Heat-bath dynamics of sequences of 4 letters with forbidden neighbours

Each site of an infinite chain holds one of a, b, c, d. There may be no string bd, cc, da or db. All allowed configurations have equal weight. At rate 1 each site is redrawn given all the others. Bound the generator's gap Δ in equilibrium.

All bounds are rounded outwards (lower ones down, upper ones up). The percentage width comes from the printed bounds, as does the percentage after “at least”, which is rounded down.

Minus the generator is H = Σhᵢ, with projectors hᵢ = 1 − (conditional average over site i). In each context, with a dot for that site, the odds of a:b:c:d are
1:1:1:0 in a·a a·b b·a b·b
1:1:0:1 in a·c c·c
1:0:1:1 in a·d
1:1:0:0 in b·c c·a c·b
1:0:1:0 in b·d
1:0:0:1 in c·d
0:0:1:1 in d·d
Elsewhere its value is forced.
The moves connect all fillings of 4 or more sites, so only constants are invariant.

Path coupling gives Δ ≥ κ if a one-site difference between two copies always heals faster, by κ, than it spreads. The same update rule extends to forbidden configurations, so the copies may pass through those. The difference heals at rate 1, and spreads at the total variation by which it shifts a neighbour's law. When the site beyond is a, b, c, d, that is:
difference | left | right | worst total
a/b | 0, 0, 0, 0 | 0, 0, 1/3, 1/3 | 1/3
a/c | 1/3, 1/3, 1/3, 1 | 1/3, 1/3, 0, 1/3 | 4/3
a/d | 1/3, 1/3, 1/2, 1/2 | 2/3, 2/3, 2/3, 1/3 | 7/6
b/c | 1/3, 1/3, 1/3, 1 | 1/3, 1/3, 1/3, 1/2 | 3/2
b/d | 1/3, 1/3, 1/2, 1/2 | 2/3, 2/3, 1, 1/2 | 3/2
c/d | 1/3, 1/2, 1/3, 1/2 | 1, 1, 2/3, 1/2 | 3/2
So κ = 1 − 3/2 = −1/2, which fails.

H² is H plus anticommutators, and only nearby ones can be negative. They obey {hᵢ,hⱼ} ≥ −c(hᵢ + hⱼ), with c the largest canonical correlation below 1 between the two sites, given the rest. The leading cases, one for each nonzero value:
context | joint weights | c²
a··a | [[1,1,1,0], [1,1,1,0], [1,1,0,0], [0,0,1,0]] | 1/3
a··d | [[1,0,1,1], [1,0,1,0], [1,0,0,1], [0,0,1,1]] | 1/6
b··a | [[1,1,1,0], [1,1,1,0], [1,1,0,0], [0,0,0,0]] | 1/9
b··d | [[1,0,1,1], [1,0,1,0], [1,0,0,1], [0,0,0,0]] | (36x − 1)(4x − 1) = 0, x = 1/4
c··a | [[1,1,1,0], [1,1,1,0], [0,0,0,0], [0,0,1,0]] | 2/9
c··c | [[1,1,0,1], [1,1,0,0], [0,0,0,0], [0,0,0,1]] | 1/2
So c ≤ 0.708: H² ≥ (1 − 2c)H has coefficient −0.416 and fails.

The transfer matrix on a, b, c, d is [[1,1,1,1], [1,1,1,0], [1,1,0,1], [0,0,1,1]]. From (x + 1)x(x − 1)(x − 3) = 0 its top eigenvalue is 3, with left vector (1, 1, 1, 1) and right (8, 7, 6, 3). So P(aa) = 1/9, P(ab) = 7/72, P(ac) = 1/12, P(ad) = 1/24, P(ba) = 1/9, P(bb) = 7/72, P(bc) = 1/12, P(ca) = 1/9, P(cb) = 7/72, P(cd) = 1/24, P(dc) = 1/12, P(dd) = 1/24.

Upper bounds. A test function Σₓe^(ikx)uₓ gives Δ ≤ f/S, its Dirichlet form over its variance, per site. Below, [w] is 1 where the string w occurs and 0 elsewhere. For u = [c] − [d] at k = π, f sums probability × rate × |change|² over one direction of each move that contributes: a(c→a) 1/12 × 1/3 × 1; a(c→b)a 1/27 × 1/3 × 1; a(c→b)b 7/216 × 1/3 × 1; a(d→a) 1/24 × 1/3 × 1; a(d→b)c 1/36 × 1/3 × 1; a(d→c)d 1/72 × 1/3 × 4; b(c→a)a 1/27 × 1/3 × 1; b(c→a)b 7/216 × 1/3 × 1; b(c→a)d 1/72 × 1/2 × 1; b(c→b)a 1/27 × 1/3 × 1; b(c→b)b 7/216 × 1/3 × 1; c(d→a)c 1/36 × 1/3 × 1; c(d→a)d 1/72 × 1/2 × 1; c(d→b)c 1/36 × 1/3 × 1; d(d→c)d 1/72 × 1/2 × 4. S is the Fourier sum of the covariances at all distances. The best few distinct bounds from each length of string, with k the best multiple of π/2 or π/3 for each u:
u | mean | covariance at distance 0, 1, … | k | S | f | Δ ≤
[c] | 1/4 | 3/16, −1/16, 1/48 | π | 3/8 | 25/216 | 25/81
[d] | 1/8 | 7/64, 5/192, 7/576 | 0 | 25/128 | 13/216 | 208/675
[b] − [d] | 1/6 | 7/18, 1/9, 1/27 | 0 | 13/18 | 119/432 | 119/312
[c] − [d] | 1/8 | 23/64, −19/192, 23/576 | π | 43/64 | 43/216 | 8/27
[dc] | 1/12 | 11/144, −1/144, 1/432 | π | 7/72 | 19/432 | 19/42
[dd] | 1/24 | 23/576, 7/576, 5/1728 | 0 | 85/1152 | 19/432 | 152/255
Optimizing u on 2, 3, 4, 5 sites (8, 24, 72, 216 parameters, 0.1 s) gives Δ ≤ 0.210, 0.170, 0.162, 0.160 at k = π.

Lower bounds. Let εₘ be the least nonzero level of m consecutive terms with the worst fixed boundary. Terms more than 1 apart commute, so their products are ≥ 0, and ‖h‖ ≤ 1. Squaring the block and adding its translates, as Knabe did, then gives Δ ≥ (mεₘ − 1)/(m − 1), which no length below makes positive. A semidefinite program also finds a γ for which H² − γH splits into positive m-term pieces and positive distant products, so Δ ≥ γ.
m | largest matrix | εₘ ≥ | that boundary | unknowns in the program | γ | seconds
2 | 9 | 0.2928 | c…c | 27 | fails (≈ −0.28) | 0.05
3 | 27 | 0.0642 | d…c | 341 | 0.0263 | 0.2
4 | 81 | 0.0197 | d…a | 3400 | 0.129 | 9.8
5 | 243 | 0.0238 | d…a | – | not run | 0.3

So 0.129 ≤ Δ ≤ 0.160, a width of 19% of the upper bound. The level ε₅ ≤ 0.0239, with 16, 39, 33, 11, 1% of its energy on successive terms (averaged over its degenerate states), lies at least 81% below Δ: the ends put it inside the bulk gap.